A donor in an oblate valley and a magnetic field

The masses along x, y and z are 1, 1 and 0.5. In effective atomic units H = ½(p_x + A_x)² + ½(p_y + A_y)² + p_z² − 1/r, with A = 0.25(−y, x, 0) for a field B = 0.5. Enclose E, the lowest level with L_z = m = −2 and even parity under z → −z, in the 3D continuum.

Bounds are rounded outwards (lower ones down, upper ones up). Gaps and percentages come from the printed numbers.

Without the attraction the spectrum starts at E₀ = 0.25, the lowest Landau level.

Lowering every inverse mass to 1 and dropping the harmonic term leaves a Coulomb level with n = 3, so E ≥ −1/(2·1·3²) − 0.5 ≥ −0.5556. From above, the trial function r² e^(−λr) with nℓ = 3d has ⟨H⟩ = (4/7)λ² − (1/3)λ − 0.5 + 0.375/λ², and λ = 0.98 gives E ≤ 0.1126.

To prove E ≥ ε, show that H − ε has no negative eigenvalue. For a share t of the kinetic energy, write H − ε = [t(p² + λ²)/2 − 1/r] + W. The bracket is diagonal in the Sturmians, which are Coulomb functions with the common exponent λ and ⟨1/r⟩ = 1. Its entries are tλn − 1, with n = radial nodes + ℓ + 1, so only the first few are negative. W is a sum of squares ‖Xψ‖². Projecting each Xψ on a few Sturmians can only lower it, and leaves a finite matrix (Bazley–Fox).

Take t = 1, λ = 0.16 and ε = −0.5129, so that W = 0.03125(x² + y²) + 0.5p_z² + 0.0001. Drop the last term, which is positive. Let c₁ to c₈ be ψ's coefficients on (nℓ) = 3d, 4d, 5d, 5g, 6d, 6g, 7d, 7g. The bracket is nonnegative on all others, and on these it gives
  −0.52c₁² − 0.36c₂² − 0.2c₃² − 0.2c₄² − 0.04c₅² − 0.04c₆² + 0.12c₇² + 0.12c₈².
Projected on n ≤ 5, the term in x² + y² adds
  274.7(c₁ − (√6/2)c₂ + (√21/7)c₃ − (5√7/42)c₄ − (√14/28)c₅ + (√70/84)c₆)²
  + 412.0(c₂ − (3√14/7)c₃ + (5√42/189)c₄ + (3√21/14)c₅ − 0.3524c₆ − (√21/21)c₇ + 0.1271c₈)²
  + 238.0(c₃ − (31√6/52)c₅ + (3√6/13)c₇)²
  + 275.5(c₄ − (7√10/26)c₆ + (2√55/65)c₈)²
  + 55.46(c₅ − (2/3)c₇)²
  + 177.5(c₆ − (√22/11)c₈)².
The term in p_z² adds
  0.03333(c₁ + (2√6/15)c₂ − (√21/21)c₃ − (4√7/7)c₄ − (√14/35)c₅ − (2√70/35)c₆)²
  + 0.03200(c₂ − (√21/14)c₅ − (√105/7)c₆)².
The sum has the diagonal 274, 824, 1415, 315, 965, 431, 120, 53.4. Eliminating c₈ down to c₁ gives the pivots 53.4, 118, 22.8, 96.8, 6.68, 46.9, 21.6, 4.33. With no negative pivots, E ≥ −0.5129.

Now every square is projected on n ≤ N + 1 and ℓ ≤ max ℓ + 1. The upper bound is Rayleigh–Ritz's on n ≤ N, with its own λ, and both are checked in interval arithmetic.
N | max ℓ | functions | λ | t | lower | upper | gap/binding | seconds, given λ
3 | 2 | 1 | 1.2 | 0.19 | −0.030 | 0.12 | 0.62 | 0.1
4 | 3 | 2 | 1.3 | 0.16 | −0.017 | 0.081 | 0.41 | 0.1
5 | 4 | 4 | 1.1 | 0.18 | 0.0018 | 0.031 | 0.12 | 0.08
7 | 6 | 9 | 1.1 | 0.17 | 0.0078 | 0.0157 | 0.033 | 0.09
9 | 8 | 16 | 1.1 | 0.17 | 0.00934 | 0.0120 | 0.011 | 0.09
12 | 11 | 30 | 1.5 | 0.12 | 0.00977 | 0.01027 | 0.0021 | 0.1
16 | 15 | 56 | 1.5 | 0.12 | 0.0098749 | 0.009923 | 2.0e-4 | 0.1
22 | 19 | 108 | 1.5 | 0.12 | 0.00988287 | 0.0098878 | 2.1e-5 | 0.2
30 | 23 | 198 | 2 | 0.087 | 0.009883582 | 0.00988414 | 2.3e-6 | 0.2
42 | 29 | 378 | 2.5 | 0.061 | 0.009883652 | 0.009883677 | 1.0e-7 | 0.5
The binding energy obeys 0.240116323 ≤ E₀ − E ≤ 0.240116348, and relative gaps use its lower end. The earlier lower bounds fall short of the best upper one by 236% (heaviest mass) and 218% (the worked projection).

At N = 22 and ε = 0.00988287, W = 0.44|p_x − ip_y − 0.25i(x − iy)|² + 0.00375(x² + y²) + 0.94p_z² + 0.01511713. Without the term in |p_x − ip_y − 0.25i(x − iy)|², the bound is −0.075; without x² + y², the bound is −0.031; without p_z², the bound is −0.067.

Keeping only the lowest angular momenta, at N = 22 and the same λ, with t searched afresh:
max ℓ | its weight in ψ at N = 42 (uncertified) | lower | upper
2 | 0.8373 | −0.013 | 0.072
4 | 0.1290 | 0.0040 | 0.025
6 | 0.0261 | 0.0082 | 0.0140
8 | 0.0058 | 0.00947 | 0.0111
10 | 0.0014 | 0.00977 | 0.01026

The best Ritz function's moments (uncertified), with the first trial's in brackets, are ⟨1/r⟩ ≈ 0.287 (0.327), ⟨x² + y²⟩ ≈ 10.5 (12.5), ⟨z²⟩ ≈ 7.19 (2.08), ⟨p_x² + p_y²⟩ ≈ 0.865 (0.823) and ⟨p_z²⟩ ≈ 0.0375 (0.137).

Other levels, bounded the same way:
sector | level | lower | upper | level − E ≥ | ≤
m = 0, even in z | 1 | −0.32479 | −0.32473 | −0.33468 | −0.33461
m = 0, odd in z | 1 | 0.09965 | 0.09966 | 0.08976 | 0.08978
m = −1, even in z | 1 | −0.06126 | −0.06125 | −0.07115 | −0.07113

The sector's lowest level of H + gp_z² is concave in g, and its slope is the mean ⟨p_z²⟩. So the chords between lower bounds at ±g and E ≤ 0.009883677 enclose that mean.
g | lower at g | lower at −g | mean ≥ | ≤
0.3 | 0.019942264 | −0.003043840 | 0.0335 | 0.0431
0.03 | 0.010994508 | 0.008745100 | 0.03702 | 0.03796
0.003 | 0.009995961 | 0.009771067 | 0.03742 | 0.03754